Delsarte–Yudin bounds for 52 axes on ℝP⁷ with the Riesz repulsion 1/r^(3/2)

N = 52 undirected axes in ℝ⁸ act as classical particles. Two at an angle θ have the distance r = sin θ. The energy E sums 1/r^(3/2) over all 1326 pairs, and E₀ is its minimum.

Bounds are rounded outwards (lower ones down, upper ones up). Gaps come from the printed bounds.

With t = cos²θ, a pair has f(t) = 1/(1 − t)^(3/4). The zonal polynomials of ℝP⁷ are P₁ = (8t − 1)/7, P₂ = (40t² − 20t + 1)/21, P₃ = (896t³ − 840t² + 180t − 5)/231, P₄ = (3840t⁴ − 5376t³ + 2240t² − 280t + 5)/429, … By the addition theorem, each structure factor S_k = 1 + (1/26) Σ_pairs P_k(t) is a sum of squares. For h = Σ c_k P_k,
E = 1352 c₀ − 26 h(1) + Σ_pairs (f − h) + 26 Σ_(k≥1) c_k S_k,
so E₀ ≥ 1352 c₀ − 26 h(1) if h ≤ f and c₁, c₂, … ≥ 0.

Where should h touch f? The uniform moments are ⟨t^j⟩ = 1/8, 3/80, 1/64, … If S₁ to S_m vanished, a particle's 51 partners would have Σ t^j = 52⟨t^j⟩ − 1 = 11/2, 19/20, −3/16, … up to j = m. Rule m, the Gauss or Radau quadrature for these sums, puts w partners at each root t of a polynomial. As f's derivatives are nonnegative, its Hermite interpolant there is an h ≤ f. Each has c_k ≥ 0, and proves E₀ ≥ 26 Σ w f. The last column is the rule's own 1 + Σ w P_(m+1)(t), which no real configuration can make negative. All entries are calculated from the unrounded t and w.
m | polynomial | t (w) | f(t) | lower bound | S_(m+1)
1 | 102t − 11 | 0.108 (51) | 1.089 | 1444.48 | −0.68
2 | t(110t − 19) | 0 (19.16), 0.173 (31.84) | 1.000, 1.153 | 1452.523 | 1.4
At m = 3, 160t² + 130t − 17 has a root outside (0, 1). Rule 2 has S₄ = 1.2, S₅ = 0.66, S₆ = 1.3, S₇ = 0.86, S₈ = 1.0, and nothing negative up to k = 14, so by duality those degrees add nothing.

For an explicit h of degree 2, round the nodes to 0, 0.17, 0.17 (doubled where h is tangent). Calculated unrounded and shown to 6 decimals, f's divided differences are
order 0: 1, 1.149983, 1.149983
order 1: 0.882253, 1.039141
order 2: 0.922872
h = 1 + 0.882253t + 0.922872t(t − 0.17)
= 1 + 0.725365t + 0.922872t²
= 1.125278 + 1.038451 P₁ + 0.484508 P₂.
Here f − h = t(t − 0.17)² f⁽³⁾(ξ)/6 ≥ 0, h(1) = 2.648237 and E₀ ≥ 1452.52.

The best of 1000 numerical descents has, numerically, 52 inequivalent sites, with t from 0 to 0.286. Its verified energy gives 1452.523 ≤ E₀ ≤ 1452.983. Random positions average 1510.39, so the correlation energy (the amount that the upper bound saves) is 57.41. Relative to the correlation energy, the gap is 15% at degree 1 and 0.80% at 2.

Of the remaining gap of 0.460, Σ (f − h) supplies 92.3% (all shares are uncertified, and from unrounded values). Here the trial's pairs are assigned to the relaxed optimum's nearest shell in t:
r | partners, relaxed | partners, trial | share of gap
0.910 | 31.8 | 28.5 | 52.4%
1.000 | 19.2 | 22.5 | 39.9%
The S_k supply 7.7%. Forbidding P_k at degree 2 adds the last column to the relative gap. A 0 means zero within the solvers' tolerance.
k | c_k | relaxed S_k | trial S_k | share of gap | loss
1 | 1.04 | 0 | 3.9×10⁻⁵ | 0.2% | 220%
2 | 0.487 | 0 | 0.0027 | 7.5% | 14%

No slack term can exceed the gap, so a ground state has every r ≥ 0.55 (by interval bounds on the last f − h; the trial's least is 0.845) and S₁ ≤ 0.460/(26c₁) ≤ 0.018.